Bazley's bounds for two particles in a three-dimensional trap, with van der Waals repulsion

Two particles in ℝ³ have H = ½(p₁² + p₂² + r₁² + r₂²) + V in oscillator units, with V = 300/r⁶ at distance r. E is the lowest level with relative angular momentum 4 (as for bosons) and an unexcited centre of mass.

Bounds are rounded outwards (lower ones down, upper ones up). Gaps and other percentages come from the printed numbers.

Write the state as f(r) times the free r⁴ exp(−r²/4). On f, H = 7 + K + V, and means ⟨…⟩ have the weight r¹⁰ exp(−r²/2). Here Krᵏ = k rᵏ − k(k + 9) rᵏ⁻², so Kr² = −22 + 2r². ⟨Krᵏ⟩ = 0 gives ⟨r⁻⁶⟩ = 1/315, ⟨r⁻⁴⟩ = 1/63, ⟨r⁻²⟩ = 1/9, ⟨r²⟩ = 11, ⟨r⁴⟩ = 143, ⟨r⁶⟩ = 2145, ⟨r⁸⟩ = 36465 and ⟨r¹⁰⟩ = 692835.

K has eigenfunctions f₀ = 1 and f₁ = 1 − (1/11)r², at 0 and 2, and ⟨f₁²⟩ = ⟨1 − (2/11)r² + (1/121)r⁴⟩ = 1 − 2 + 13/11 = 2/11. If P projects on the first n, Schwarz's inequality gives Bazley's V ≥ P(PV⁻¹P)⁻¹P. K plus this smaller operator is an n × n matrix with all other levels untouched, so its levels are lower bounds. V⁻¹ = r⁶/300 needs
⟨f₀|r⁶|f₀⟩ = ⟨r⁶⟩ = 2145
⟨f₀|r⁶|f₁⟩ = ⟨r⁶ − (1/11)r⁸⟩ = 2145 − 3315 = −1170
⟨f₁|r⁶|f₁⟩ = ⟨r⁶ − (2/11)r⁸ + (1/121)r¹⁰⟩ = 2145 − 6630 + 62985/11 = 13650/11.
Normalized, V⁻¹ ≈ [[7.150, −9.146], [−9.146, 22.75]], which is inverted before rounding.
n = 1 gives the level 300/2145 ≈ 0.140 < 2, so E − 7 ≥ 0.139.
For n = 2, inverting and adding K gives [[0.288, 0.116], [0.116, 2.090]], with lowest eigenvalue 1.189 − √(0.901² + 0.116²) ≈ 0.281 < 4, so E − 7 ≥ 0.280.

From above, ⟨1/r⁶ − (1/11)/r⁴⟩ = 1/315 − 1/693 = 2/1155 and ⟨1/r⁶ − (2/11)/r⁴ + (1/121)/r²⟩ = 1/315 − 2/693 + 1/1089 = 46/38115 give the Ritz matrix [[0.952, 1.218], [1.218, 3.991]], with lowest eigenvalue 2.4715 − √(1.5195² + 1.218²) ≈ 0.524. Here are the bounds on E − 7, with gaps relative to V's shift of this level, about 0.469.
n | lower | upper | gap
1 | 0.139 | 0.953 | 174%
2 | 0.280 | 0.525 | 52%
4 | 0.425 | 0.472 | 10%
8 | 0.4672 | 0.4698 | 0.55%
16 | 0.46826 | 0.46858 | 0.068%
32 | 0.4685424 | 0.4685483 | 0.0013%
The last step divides the gap by 0.068/0.0013 ≈ 52, and 55% of the rest is the lower bound's, measured from the middle of the final enclosure. Inner projections and Rayleigh–Ritz on 24 powers of r, odd ones included (0.25 s), give 0.46854558 ≤ E − 7 ≤ 0.46854574. Altogether 7.46854558 ≤ E ≤ 7.46854574.